Exact dimer ground states of a spin-½ chain with two dimers per cell

Each cell n ∈ ℤ has spins aₙ, bₙ, cₙ and dₙ of length ½ (ħ = 1), in that order. With Tₙ = aₙ + bₙ and Uₙ = cₙ + dₙ,

H = D + λV, D = Σₙ [0.5 Tₙ² + 0.5 Uₙ²], V = Σₙ [cₙ·Tₙ₊₁ + dₙ·Tₙ + aₙ₊₁·Tₙ + bₙ₊₁·Uₙ].

Singlets on these dimers have energy 0. Bracket the range −λ₋ ≤ λ ≤ λ₊ in which no state is lower.

Bounds are rounded outwards (lower ones down, upper ones up). Percentages come from the printed bounds.

If C is a spin, or a sum of spins, outside a dimer of total spin T, and has length at most ℓ, then −r T²/2 ≤ C·T ≤ ℓ T²/2, with r = 1 for ℓ = ½ and ℓ + 1 otherwise, the triplet being the worst case. H ≥ 0 as long as each dimer's term in D pays for its terms in λV.

For λ > 0, the terms of V, grouped by dimer, obey (cₙ₋₁ + dₙ + aₙ₊₁)·Tₙ ≥ −(5/2) Tₙ²/2 and bₙ₊₁·Uₙ ≥ −Uₙ²/2, so λ₊ ≥ 2/5. H is also the sum of the translates of

0.125 T₁² + 0.375 T₂² + 0.475 U₁² + 0.025 U₂² + λ[c₁·T₂ + 0.45 d₁·T₁ + 0.55 d₂·T₂ + 0.45 a₂·T₁ + 0.55 a₃·T₂ + b₂·U₁],

which on a₁…a₃ first turns negative at |λ| = 0.5240 for total spin ½, 0.5360 for 3/2, 0.7311 for 5/2 and 1.7613 for 7/2 (and no sooner for any other), so λ₊ ≥ 0.524.

Any state with ⟨λV⟩ < 0 wins once |λ| > ⟨D⟩/|⟨V⟩|. Trial states that gained little or nothing are left out. As a product state that repeats every cell, couple a₁ with d₁ to a singlet, so that ⟨a₁·d₁⟩ = −3/4; likewise c₁ with b₂. Per cell this has ⟨D⟩ = 3/2 and ⟨V⟩ = −9/4, so λ₊ ≤ 2/3. The best state of a finite run, with singlets elsewhere, gives λ₊ ≤ 0.6533 on c₁…b₃ (total spin 0), 0.6294 on c₁…d₃ (0) and 0.6056 on c₁…b₄ (0). Matrix-product states of bond dimension χ give λ₊ ≤ 1.4005/2.4305 ≤ 0.5763 (χ = 4), 1.2683/2.2929 ≤ 0.5532 (χ = 8) and 1.2423/2.2667 ≤ 0.5481 (χ = 16). The shares printed above for a₁…a₃ are rounded, so its optimized bound below is higher. Sharing each term among its copies in a cluster, equally or optimally, gives these lower bounds on λ₊:

best cluster tried of each length | equal shares | optimized | short of 0.5481 by | time
a₁…b₂ | 0.447 | 0.458 | 16% | 0.03 s
c₁…a₃ | 0.462 | 0.493 | 10% | 0.03 s
c₁…b₃ | 0.437 | 0.494 | 9.9% | 0.05 s
a₁…a₃ | 0.383 | 0.525 | 4.2% | 0.07 s
a₁…b₃ | 0.488 | 0.530 | 3.3% | 0.2 s
a₁…c₃ | 0.488 | 0.530 | 3.3% | 0.7 s
c₁…b₄ | 0.471 | 0.533 | 2.8% | 4 s

So 0.533 ≤ λ₊ ≤ 0.5481. The lower bound comes from the row c₁…b₄, and the upper from the state with χ = 16, by separate certificates that are not printed.

For λ < 0, the terms of −V, grouped by dimer, obey −(cₙ₋₁ + dₙ + aₙ₊₁)·Tₙ ≥ −(3/2) Tₙ²/2 and −bₙ₊₁·Uₙ ≥ −(1/2) Uₙ²/2, so λ₋ ≥ 2/3. H is also the sum of the translates of

(1/3) T₁² + (1/6) T₂² + 0.5 U₁² + λ[c₁·T₂ + d₁·T₁ + a₂·T₁ + b₂·U₁],

which on a₁…b₂ first turns negative at |λ| = 2.7767 for total spin 0, 0.9966 for 1, 1.0952 for 2 and 1.0000 for 3, so λ₋ ≥ 0.996.

As a product state that repeats every cell, point a₁, b₁, c₁, d₁ up. Per cell this has ⟨D⟩ = 2 and ⟨V⟩ = 2, so λ₋ ≤ 1. The shares printed above for a₁…b₂ are rounded, so its optimized bound below is higher. Clusters give these lower bounds on λ₋:

best cluster tried of each length | equal shares | optimized | short of 1 by | time
a₁…b₂ | 0.846 | 0.9999 | 0.010% | 0.03 s

So 0.9999 ≤ λ₋ ≤ 1. The lower bound comes from the row a₁…b₂, by a separate certificate that is not printed.